Partition function of an Ising spin glass on the complete bipartite graph K(3,6)

Spins σ = ±1 on sites a to i have H = −ΣJσσ′ over 18 bonds.
J = 1: ad, af, ai, bd, be, bg, bh, ch
J = −1: ae, ag, ah, bf, bi, cd, ce, cf, cg, ci
Bound ln Z at kT = 1.

Bounds are rounded outwards (lower ones down, upper ones up), and the gaps between them come from the printed numbers.

As a trial state, keep only the tree af, ah, ai, be, bg, bi, cd, cf. Correlations multiply along it, with t = tanh(1) = 0.7616, so the other bonds' J⟨σσ⟩ are: ad via fc, t³; ae via ib, t³; ag via ib, t³; bd via iafc, −t⁵; bf via ia, t³; bh via ia, t³; ce via faib, −t⁵; cg via faib, −t⁵; ch via fa, t³; ci via fa, t³. Gibbs–Bogoliubov adds (7t³ − 3t⁵)/T to 9 ln 2 + 8 ln cosh(1), so ln Z ≥ 12.032. Retuning the tree's correlations gives 13.149, with ai moving most, to 0.998.

If a random tree contains each bond with probability ρ, then H is the mean of tree models with couplings J/ρ, and convexity bounds ln Z from above. With the three trees
ad, ae, be, bf, bi, cg, ch, ci
ad, af, ag, ai, be, bf, bh, cd
ae, ah, bd, bg, bh, ce, cf, ci
equally likely, ln Z ≤ 9 ln 2 + 4 ln cosh(3/2) + 4 ln cosh(3) ≤ 18.898. Over all 8,748 spanning trees, ρ is the effective resistance: 4/9 on every bond. That gives 18.782.

Any n sites can hold Σρ ≤ n − 1, and within that limit the best ρ evens out |J|/ρ. The densest part is the whole graph, with Σ|J| = 18 for eight tree bonds. So ln Z ≤ 9 ln 2 + 8 ln cosh(9/4) ≤ 18.782, whatever the signs.

Splitting Z by the relative signs of some spins merges them into one, which feels the sum of their fields. Each line bounds one branch's ln Z with its own best ρ, after any constant ΣJσσ′/T among the merged spins.
b = c: field −2f + 2h − 2i; 8 ln 2 + 4 ln cosh(9/4) + 3 ln cosh(1) ≤ 13.1182
b = −c: field 2d + 2e + 2g; 8 ln 2 + 4 ln cosh(9/4) + 3 ln cosh(1) ≤ 13.1182
b = c = a: field d − e − f − g + h − i; 7 ln 2 + 6 ln cosh(1) ≤ 7.455
b = c = −a: field −d + e − 3f + g + 3h − 3i; 7 ln 2 + 3 ln cosh(3) + 3 ln cosh(1) ≤ 13.082
b = −c = a: field 3d + e + f + g − h + i; 7 ln 2 + ln cosh(3) + 5 ln cosh(1) ≤ 9.331
b = −c = −a: field d + 3e − f + 3g + h − i; 7 ln 2 + 2 ln cosh(3) + 4 ln cosh(1) ≤ 11.206
The table sums Z over the branches, giving each its own retuned tree for the lower bound. The spins are picked greedily for the upper bound, in an untimed search. Gaps are relative to ln Z − 9 ln 2, which by enumeration is 7.009.
spins merged | ln Z ≥ | ln Z ≤ | gap | time
bc | 13.237 | 13.812 | 8.2% | 0.06 s
bca | 13.247 | 13.248 | 0.014% | 0.01 s

Of 45 rings of 4 bonds, 22 are frustrated. Enumeration gives the levels −12 (×2), −10 (×8), −8 (×16), −6 (×32), … and ln Z = 13.247. Bethe's choice ρ = 1 gives 14.046, which the bounds already show to be too high. At other temperatures, without branching, ln Z is bounded as follows.
T | tree ≥ | exact | reweighted ≤
4 | 6.52 | 6.80 | 7.45
2 | 7.99 | 8.38 | 10.50
1/2 | 24.76 | 24.77 | 36.70
1/4 | 48.69 | 48.69 | 72.70